Extinction rate of a population with infection and drift

Each site of an infinite chain is empty (0) or holds a particle (1). Strings of adjacent sites change as follows:
1 → 0 at rate 1
10 → 11 and 01 → 11 at rate 0.5 each
01 → 10 at rate 0.5
Bound the gap α above the empty state: the supremum of the rates at which the mean particle number decays exponentially from every finite start.

Bounds are rounded outwards (lower ones down, upper ones up). The percentage width comes from the printed bounds.

Let [w] count the occurrences of a pattern w, with * for any site, and let a prime denote the expected rate of change. Empty sites can be eliminated, as in [10] = [1] − [11]. Then
[1]′ = −[11]
[11]′ = [1] − 3.5[11] + 1.5[1*1] − [111]
[1*1]′ = 1.5[11] − 3[1*1] − [111] + 1.5[1**1] − [1*11]
[111]′ = [11] + [1*1] − 5.5[111] + 0.5[1*11] + [11*1] − [1111]

Lower bounds. These equations need not close. It is enough to find a combination F, at least a multiple of the particle number, with F′ ≤ −γF in every finite configuration; then α ≥ γ.
- F = [1] has F′ = −[11]. On the configurations 1, 11, 101, 111, 1001, 1011, 1101, 1111, −F′/F is 0, 0.50, 0, 0.67, 0, 0.33, 0.33, 0.75. In general −F′ = [11] ≥ 0, which does not show decay.
- F = 3[1] − [11] = 2[1] + [01] has F′ = −[1] + 0.5[11] − 1.5[1*1] + [111]. On the configurations 1, 11, 101, 111, 1001, 1011, 1101, 1111, −F′/F is 0.33, 0.30, 0.58, 0.36, 0.33, 0.50, 0.50, 0.39. In general −F′ − 0.3F = 0.1[010] + 1.5[101] + 0.4[111] ≥ 0, so α ≥ 0.3.
- F = 30[1] − 11[11] − 5[1*1] + 3[111] = 17[1] + 8[01] + 5[001] + 2[011] has F′ = −11[1] + 4[11] + 1.5[1*1] − 0.5[111] − 7.5[1**1] + 6.5[1*11] + 3[11*1] − 3[1111]. On the configurations 1, 11, 101, 111, 1001, 1011, 1101, 1111, −F′/F is 0.37, 0.37, 0.37, 0.36, 0.49, 0.39, 0.43, 0.37. In general −F′ − 0.36F = 0.02[1] + 0.18[01] + 0.3[101] + 0.14[0110] + 7.5[1001] + [1011] + 4.5[1101] + 0.86[1111] ≥ 0, so α ≥ 0.36.

Upper bounds. Ending the process once its particles span more than 3 sites only speeds the decay. The shapes 1, 11, 101, 111 then have the generator G = [[−2,1,0,0], [2,−3.5,0.5,1], [2,0.5,−5,1], [0,2,1,−4.5]]. The vector f = (20, 24, 16, 17) has −Gf = (16, 19, 11, 12.5) ≤ 0.800f, so α ≤ 0.800. Widths 2, 4, 6, 9, 12 with f optimized give 1.15, 0.613, 0.467, 0.404, 0.3886 (the last in 4 s).

An F with F′ ≥ −γF likewise gives α ≤ γ. Linear programs over the patterns up to each length, verified in integers, give:
length | α ≥ | α ≤ | seconds
1 | none | 1.00 | 0.2
2 | 0.313 | 0.650 | 0.2
3 | 0.366 | 0.511 | 0.2
4 | 0.3786 | 0.453 | 0.2
5 | 0.3820 | 0.424 | 0.3
6 | 0.3830 | 0.408 | 0.4
8 | 0.3835 | 0.3923 | 5

So 0.3835 ≤ α ≤ 0.3886, a width of 1.3% of the upper bound. Of the lengths tried, 2 is the first to prove exponential extinction.